Six-state clock model on the rhombohedral lattice of chains, with J₁, J₂ and J₃

The infinite rhombohedral lattice of chains consists of the integer points (x, y, z) with x − y ≡ z mod 3, with metric R² = 10x² + 10xy + 10y² + z². Each site has an angle φ that is a multiple of 60°, and H = Σ 2J cos(φᵢ − φⱼ), counting each pair once, with couplings labelled by symmetry class.

class | R² | example | pairs per site
1 | 9 | (0,0,0) to (0,0,3) | 1
2 | 11 | (0,0,0) to (1,0,1) | 3
3 | 14 | (0,0,0) to (0,1,2) | 3

Bound the ground-state energy per site, E₀, for (J₁, J₂, J₃) = (5, −3, −1), (6, 1, 4) and (2, −2, 1).

With spatial averages C = ⟨2cos(φᵢ − φⱼ)⟩, the energy per site is E = J₁C₁ + 3J₂C₂ + 3J₃C₃. An inequality that holds in every state of a small cluster can be averaged over all the cluster's symmetry images. That makes it a linear constraint on these moments in any configuration, periodic or not. Below, a, b, c, … are the values on a cluster's sites, in order, and brackets give the classes of their pairs. Each step adds a constraint that the last optimum violates, and minimizes E again. The steps were picked from a wider search, with the final certificate known.

For (5, −3, −1), E = 5C₁ − 9C₂ − 3C₃. Term by term, E ≥ −34 at the moments (C₁, C₂, C₃) = (−2, 2, 2).
On the triangle a (0,0,0), b (1,0,1), c (0,0,3) [ac in class 1; ab in 2; bc in 3], with [ab] for 2cos(a − b), −2[ab] + [ac] − [bc] ≥ −4 in all 6³ states, so L₁ = 4 + C₁ − 2C₂ − C₃ ≥ 0. It was −4 at the last optimum; now linear programming gives E ≥ −22 at (−2, 2, −2).
On the triangle a (0,0,0), b (1,0,1), c (0,1,2) [ab, bc in 2; ac in 3], −3[ab] + 2[ac] − 3[bc] ≥ −8 in all 6³ states, so L₂ = 4 − 3C₂ + C₃ ≥ 0. It was −4; now E ≥ −98/5 at (−2, 6/5, −2/5).
On the sites of L₁, −[ab] + 2[ac] − [bc] ≥ −4 in all 6³ states, so L₃ = 4 + 2C₁ − C₂ − C₃ ≥ 0. It was −4/5; now E ≥ −56/3 at (−4/3, 4/3, 0).
On the tetrahedron a (0,0,0), b (1,0,1), c (0,1,2), d (0,0,3) [ad in 1; ab, bc, cd in 2; ac, bd in 3], −4[ab] − [ac] + 6[ad] − 2[bc] − [bd] − 4[cd] ≥ −20 in all 6⁴ states, so L₄ = 10 + 3C₁ − 5C₂ − C₃ ≥ 0. It was −2/3; now E ≥ −18 at (−6/5, 6/5, 2/5).
The certificate is E + 18 = 2L₁ + L₄, in which no term is negative. From above, a search of periodic cells suggests φ = 300° where 2x + y − 2z ≡ 0 mod 18; φ = 240° for 3; φ = 180° for 6; φ = 120° for 9; φ = 60° for 12; otherwise φ = 0° (6-site cell). Per cell 2cos(φᵢ − φⱼ) sums to −6 over 6, 24 over 18 and 6 over 18 pairs, and the moments are (−1, 4/3, 1/3), so E₀ = −18.
Relative to the ordering energy (a uniformly random configuration’s energy minus this one’s), 18, the gap went 89%, 22%, 8.9%, 3.7%, 0, and dropping one constraint reopens it to 15% (L₁) or 3.7% (L₄). The simpler choice of φ = 0° everywhere has moments (2, 2, 2), so the certificate's nonzero term is L₄ = 4, and it lies 4 above the lower bound.

For (6, 1, 4), E = 6C₁ + 3C₂ + 12C₃. With L₁ to L₄, E ≥ −42 at (−2, −2, −2).
On the sites of L₁, [ab] + [ac] + 2[bc] ≥ −4 in all 6³ states, so L₅ = 4 + C₁ + C₂ + 2C₃ ≥ 0. It was −4; now E ≥ −186/7 at (−2, 6/7, −10/7).
On the sites of L₂, −[ab] + 2[ac] − [bc] ≥ −4 in all 6³ states, so L₆ = 2 − C₂ + C₃ ≥ 0. It was −2/7; now E ≥ −26 at (−2, 2/3, −4/3).
On the sites of L₁, [ab] + 2[ac] + [bc] ≥ −4 in all 6³ states, so L₇ = 4 + 2C₁ + C₂ + C₃ ≥ 0. It was −2/3; now E ≥ −51/2 at (−3/2, 1/2, −3/2).
On the sites of L₄, [ab] + 4[ac] + 6[ad] − 2[bc] + 4[bd] + [cd] ≥ −20 in all 6⁴ states, so L₈ = 10 + 3C₁ + 4C₃ ≥ 0. It was −1/2; now E ≥ −126/5 at (−6/5, 2/5, −8/5).
On a (0,1,−1), b (0,0,0), c (1,0,1), d (0,1,2), e (0,0,3), add these lines, whose means follow the arrows:
  [ad] + [be] → 2C₁
  [ac] + [bd] + [ce] → 3C₃
Over 6⁵ states the least sum is −7, so L₉ = 7 + 2C₁ + 3C₃ ≥ 0. It was −1/5; now E ≥ −25 at (−1, 1/3, −5/3).
The certificate is E + 25 = 4L₅ + L₆ + L₉. Take φ = 300° where 2x + y + 4z ≡ 0 mod 18; φ = 240° for 15; φ = 180° for 12; φ = 120° for 9; φ = 60° for 6; otherwise φ = 0° (6-site cell). Per cell 2cos(φᵢ − φⱼ) sums to −6 over 6, 6 over 18 and −30 over 18 pairs, which matches the optimum, so E₀ = −25.
Relative to the ordering energy, 25, the gap went 68%, 6.3%, 4.0%, 2.0%, 0.80%, 0, and dropping one constraint reopens it to 20% (L₅), 2.0% (L₆) or 0.80% (L₉). For general couplings the multipliers are 2J₂ + 2J₃ − J₁ on L₅, 2J₃ − J₁ − J₂ on L₆ and J₁ − J₂ − J₃ on L₉. Varying J₃ alone, the proof holds for 7/2 ≤ J₃ ≤ 5. Above 5 the structure is beaten by φ = 300° where z ≡ 0 mod 4; φ = 240° for 1; φ = 120° for 2; otherwise φ = 60° (4-site cell), with moments (0, 0, −2).

For (2, −2, 1), E = 2C₁ − 6C₂ + 3C₃. With L₁ to L₉, E ≥ −13 at (−2, 1, −1).
The certificate is E + 13 = 2L₂ + (1/3)L₉ + (4/3)(2 + C₁). Take φ = 300° where z ≡ 0 mod 6; φ = 240° for 1; φ = 180° for 2; φ = 120° for 3; φ = 60° for 4; otherwise φ = 0° (6-site cell). Per cell 2cos(φᵢ − φⱼ) sums to −12 over 6, 18 over 18 and −18 over 18 pairs, which matches the optimum, so E₀ = −13.
As C₂ = 1 − (1/3)L₂ + (1/9)L₉ − (2/9)(2 + C₁), any configuration within ε of E₀ has 1 − (1/6)ε ≤ C₂ ≤ 1 + (1/3)ε.

The searches whose results were kept took 0.1 s, with candidate clusters already listed.